Extinction rate of a population with one-way infection, pair annihilation and pair reproduction

Each site of an infinite chain is empty (0) or holds a particle (1). Strings of adjacent sites change as follows:
1 → 0 at rate 1
10 → 11 at rate 1.5
11 → 00 at rate 0.5
110 → 111 and 011 → 111 at rate 0.25 each
Bound the gap α above the empty state: the supremum of the rates at which the mean particle number decays exponentially from every finite start.

Bounds are rounded outwards (lower ones down, upper ones up). The percentage width comes from the printed bounds.

Let [w] count the occurrences of a pattern w, with * for any site, and let a prime denote the expected rate of change. Empty sites can be eliminated, as in [10] = [1] − [11]. Then
[1]′ = 0.5[1] − 2[11] − 0.5[111]
[11]′ = 1.5[1] − 3.5[11] + 1.5[1*1] − 3[111] + 0.25[1*11] + 0.25[11*1] − 0.5[1111]
[1*1]′ = 2[11] − 2[1*1] − 3[111] + 1.5[1**1] − 0.5[1*11] − 2[11*1] + 0.25[1**11] − 0.25[1*111] + 0.25[11**1] − 0.25[111*1]
[111]′ = 2[11] + 1.5[1*1] − 7.5[111] + 1.75[1*11] + 0.25[11*1] − 3[1111] + 0.5[11*11] − 0.5[11111]

Lower bounds. These equations need not close. It is enough to find a combination F, at least a multiple of the particle number, with F′ ≤ −γF in every finite configuration; then α ≥ γ.
- F = [1] has F′ = 0.5[1] − 2[11] − 0.5[111]. On the configurations 1, 11, 101, 111, 1001, 1011, 1101, 1111, −F′/F is −0.50, 0.50, −0.50, 1.00, −0.50, 0.17, 0.17, 1.25. In general −F′ + 0.5F = 2[11] + 0.5[111] ≥ 0, which does not show decay.
- F = 15[1] − 8[11] = 7[1] + 8[01] has F′ = −4.5[1] − 2[11] − 12[1*1] + 16.5[111] − 2[1*11] − 2[11*1] + 4[1111]. On the configurations 1, 11, 101, 111, 1001, 1011, 1101, 1111, −F′/F is 0.30, 0.50, 0.70, 0.45, 0.30, 0.80, 0.80, 0.42. In general −F′ − 0.28F = 0.04[1] + 0.26[01] + 4.5[011] + 12[101] + 2[1011] + 2[1101] ≥ 0, so α ≥ 0.28.
- F = 30[1] − 19[11] − 7[1*1] + 8[111] = 12[1] + 10[01] + 7[001] + [010] has F′ = −13.5[1] + 8.5[11] − 2.5[1*1] + 3[111] − 10.5[1**1] + 12.75[1*11] + 11.25[11*1] − 14.5[1111] − 1.75[1**11] + 1.75[1*111] − 1.75[11**1] + 4[11*11] + 1.75[111*1] − 4[11111]. On the configurations 1, 11, 101, 111, 1001, 1011, 1101, 1111, −F′/F is 0.45, 0.45, 0.56, 0.43, 0.63, 0.50, 0.53, 0.44. In general −F′ − 0.43F = 0.21[01] + 0.39[010] + 2.01[101] + 0.75[0101] + 0.66[0110] + 10.5[1001] + 2.75[1010] + 0.34[1111] + 0.5[01011] + 1.75[10011] + 1.75[11001] ≥ 0, so α ≥ 0.43.

Upper bounds. Ending the process once its particles span more than 3 sites only speeds the decay. The shapes 1, 11, 101, 111 then have the generator G = [[−2.5,1.5,0,0], [2,−4.5,0,2], [2,0,−5,1.5], [1,2,1,−6]]. The vector f = (4, 4, 3, 3) has −Gf = (4, 4, 2.5, 3) ≤ 1.00f, so α ≤ 1.00. Widths 2, 4, 6, 9, 12 with f optimized give 1.51, 0.762, 0.573, 0.497, 0.4791 (the last in 4 s).

An F with F′ ≥ −γF likewise gives α ≤ γ. Linear programs over the patterns up to each length, verified in integers, give:
length | α ≥ | α ≤ | seconds
1 | fails (≈ −0.50) | 2.00 | 0.2
2 | 0.297 | 1.00 | 0.2
3 | 0.446 | 0.693 | 0.2
4 | 0.466 | 0.578 | 0.2
5 | 0.4718 | 0.529 | 0.3
6 | 0.4731 | 0.505 | 0.7
8 | 0.4736 | 0.485 | 11

So 0.4736 ≤ α ≤ 0.4791, a width of 1.1% of the upper bound. Of the lengths tried, 2 is the first to prove exponential extinction.